Two-photon Rabi model with a Kerr term: can a converged truncation be trusted?

A doublet (σz = ±1, σ₊ = σ₋† = |↑⟩⟨↓|) couples to an untruncated oscillator a. In units of a's quantum,
H = a†a + 6σz + 0.0001a†²a² + 0.6(a² + a†²)(σ₊ + σ₋).
Among the states that H connects to |0,↓⟩ (no quanta), the lowest level seems to settle when a few are kept. Is that plateau the sector's ground energy?

Bounds are rounded outwards (lower ones down, upper ones up). Gaps and percentages come from the printed numbers.

a²σ₊ annihilates |0,↓⟩, and a†²σ₊ and a†²σ₋ alternately generate |0,↓⟩, |2,↑⟩, |4,↓⟩, |6,↑⟩, |8,↓⟩, …. In this chain d(n) = ⟨n|H|n⟩ and β(n) = ⟨n−1|H|n⟩², counting sites from 0.
|4j,↓⟩: d(2j) = 4j − 6 + 0.0001(4j)(4j−1) = 0.0016j² + 3.9996j − 6, β(2j) = 0.36(4j)(4j−1).
|4j+2,↑⟩: d(2j+1) = (4j+2) + 6 + 0.0001(4j+2)(4j+1) = 0.0016j² + 4.0012j + 8.0002, β(2j+1) = 0.36(4j+2)(4j+1).
Thus d = −6, 8.0002, −1.9988, 12.003, 2.0056, 16.009, 6.0132, 20.0182, … and β = 0, 0.72, 4.32, 10.8, 20.16, 32.4, 47.52, 65.52, ….

Cut after sites 1, 2, 3, 4, 6 and 8, the chain gives the upper bounds −6.0512402, −6.0554242, −6.0562164, −6.0563725, −6.0564289 and −6.0564355.

Further along, a flat wave of alternating sign has about this energy:
n | (d(n) + d(n+1))/2 | β(n+1) | β(n+2) | mean d minus both √β
2 | 5.0021 | 10.8 | 20.16 | −2.77
4 | 9.0073 | 32.4 | 47.52 | −3.58
10 | 21.0421 | 166.32 | 198.72 | −5.95
20 | 41.1641 | 619.92 | 681.12 | −9.83
40 | 81.6481 | 2391.12 | 2509.92 | −17.4
100 | 205.0201 | 14616.72 | 14908.32 | −38.0
200 | 417.0401 | 58032.72 | 58612.32 | −66.0
400 | 865.0801 | 231264.72 | 232420.32 | −97.9
1000 | 2401.2001 | 1442160.72 | 1445044.32 | −1.80

For any weight q > 0, a link can lower the energy by at most qψ(n)² + (β/q)ψ(n−1)², by a completed square. So H ≥ diag R, with R(n) = d(n) − q(n) − β(n+1)/q(n+1) and q(0) = 0. The weights q(2j) = 0.6(4j) and q(2j+1) = 0.6(4j+2) give
R(2j) = 0.0016j² + 3.9996j − 6 − 0.6(4j) − 0.6(4j+1) = 0.0016j² − 0.8004j − 6.6,
R(2j+1) = 0.0016j² + 4.0012j + 8.0002 − 0.6(4j+2) − 0.6(4j+3) = 0.0016j² − 0.7988j + 5.0002.
So the lowest energy is E ≥ R(500) = −106.7.

Now keep up to 627 sites exact. Positive Schur pivots on those sites prove each lower bound. With S = d(0) − E ≈ 94.2:
last site kept | lower (pivots) | upper (chain cut there) | gap/S | time
78 | −106.7 (tail) | −24.7 | 0.87 | 10 ms
151 | −106.7 (tail) | −46.6 | 0.64 | 20 ms
252 | −106.7 (tail) | −70.8 | 0.38 | 20 ms
367 | −106.7 (tail) | −89.5 | 0.18 | 30 ms
493 | −106.70 (tail) | −99.08 | 0.081 | 50 ms
626 | −100.225264 | −100.225242 | 2.3e-7 | 70 ms
(tail): set by the least R further out.

So the plateau is misleading: E lies at least 94.16 below −6.0564355. The last trial state peaks on site 498, |996,↓⟩, with ⟨a†a⟩ ≈ 999 and ⟨σz⟩ ≈ −0.005, where the chain cut after site 8 has ⟨a†a⟩ ≈ 0.0166 and ⟨σz⟩ ≈ −0.991 (uncertified). The first bound is short by 6.9% of S.